Two unequal rooms joined by two doors

The hard box 0 < x < 9, 0 < y < 9 has a thin hard wall at x = 5, open for 0 < y < 2 and 6 < y < 7. Bound the lowest levels of the continuum −∇².

Bounds, including those on the lowest level's shift, are rounded outwards (lower ones down, upper ones up). Gaps, percentages and the shift come from the printed numbers.

Without the wall, the first levels are 2π²/81 = 0.2437 and 5π²/81 = 0.6092. With the doors shut, the first is 106π²/2025 = 0.5166311. At energy E, the mode sin qy with q = mπ/9 has κ = √(q² − E), and with unit value at the wall and zero at both ends, its slope drops there by D = κ(coth 5κ + coth 4κ).

Weinstein's method lowers the levels by relaxing ψ = 0 on the wall to the single condition ∫gψ dy = 0. Take g = 8 on (2, 2.25), 5 on (2.25, 5.75), 12 on (5.75, 6), 11 on (7, 7.25) and 2 on (7.25, 9), so that G = ∫g sin qy dy = [8 cos(2q) − 3 cos(9q/4) + 7 cos(23q/4) − 12 cos(6q) + 11 cos(7q) − 9 cos(29q/4) − 2 cos(9q)]/q. At E = 0.506:

m | κ | D | G | G²/D ≤
1 | 0.6198i | −15.34 | 22.903 | −34.19
2 | 0.13643i | 0.3926 | −0.399 | 0.41
3 | 0.7685 | 1.541 | −1.859 | 2.25
4 | 1.2015 | 2.403 | −3.707 | 5.72
5 | 1.594 | 3.188 | −1.008 | 0.32
6 | 1.970 | 3.940 | −4.6045 | 5.39
7 | 2.3376 | 4.675 | 0.886 | 0.17
8 | 2.7004 | 5.401 | 2.655 | 1.31
9 | 3.060 | 6.120 | −1.212 | 0.25
10 | 3.4174 | 6.835 | 3.462 | 1.76

The later terms add at most 14.02, for a total of at most −2.59. A negative total means that the constraint removes the one level below E, so λ₁ ≥ 0.506. From above, let ψ solve −∇²ψ = Eψ in each room. Across the doors it is piecewise linear, with 0 at the ends and 5 at 1, 5 at 1.5 and 6 at 6.5. Its transform is F = [5 sin(q) + 10 sin(3q/2) − 10 sin(2q) − 12 sin(6q) + 24 sin(13q/2) − 12 sin(7q)]/q². At E = 0.511:

m | κ | D | F | F²D ≤
1 | 0.62382i | −28.56 | 4.609 | −606.6
2 | 0.1537i | 0.3767 | 1.233 | 0.6
3 | 0.7653 | 1.535 | 6.636 | 67.6
4 | 1.1994 | 2.399 | 6.199 | 92.2
5 | 1.592 | 3.184 | 1.736 | 9.6
6 | 1.9686 | 3.937 | 5.331 | 111.9
7 | 2.3366 | 4.673 | 0.891 | 3.8
8 | 2.6995 | 5.399 | −1.702 | 15.7
9 | 3.059 | 6.118 | 1.418 | 12.4
10 | 3.4167 | 6.833 | −2.865 | 56.1

The later terms add at most 172.4, for a total of at most −64.3. This has the sign of ∫|∇ψ|² − Eψ², so λ₁ ≤ 0.511. With several functions of each kind the sums become matrices, whose negative eigenvalues count the levels. The first row below starts afresh, with a constant g on each piece of wall and a single hat function in each door, and later rows subdivide these, most finely near the wall's tips.

functions g, ψ | λ₁ | λ₂ | λ₃ | λ₄ | λ₁'s gap/shift | time
2, 2 | 0.5016 to 0.5111 | 0.686 to 0.729 | 0.722 to 0.868 | 0.983 to 1.078 | 115% | 0.1 s
10, 6 | 0.5076 to 0.5093 | 0.7218 to 0.7248 | 0.8557 to 0.8616 | 1.062 to 1.070 | 21% | 0.1 s
19, 13 | 0.50816 to 0.50859 | 0.7228 to 0.7236 | 0.8584 to 0.8599 | 1.065 to 1.068 | 5.2% | 0.2 s
36, 30 | 0.508354 to 0.508391 | 0.7231 to 0.7232 | 0.8591 to 0.8594 | 1.066 to 1.067 | 0.45% | 0.3 s

The shift of λ₁ from the shut room is 0.008240 to 0.008278, and the table divides by the first. That is 3.0% of what removing the wall would give, with 33% of it open.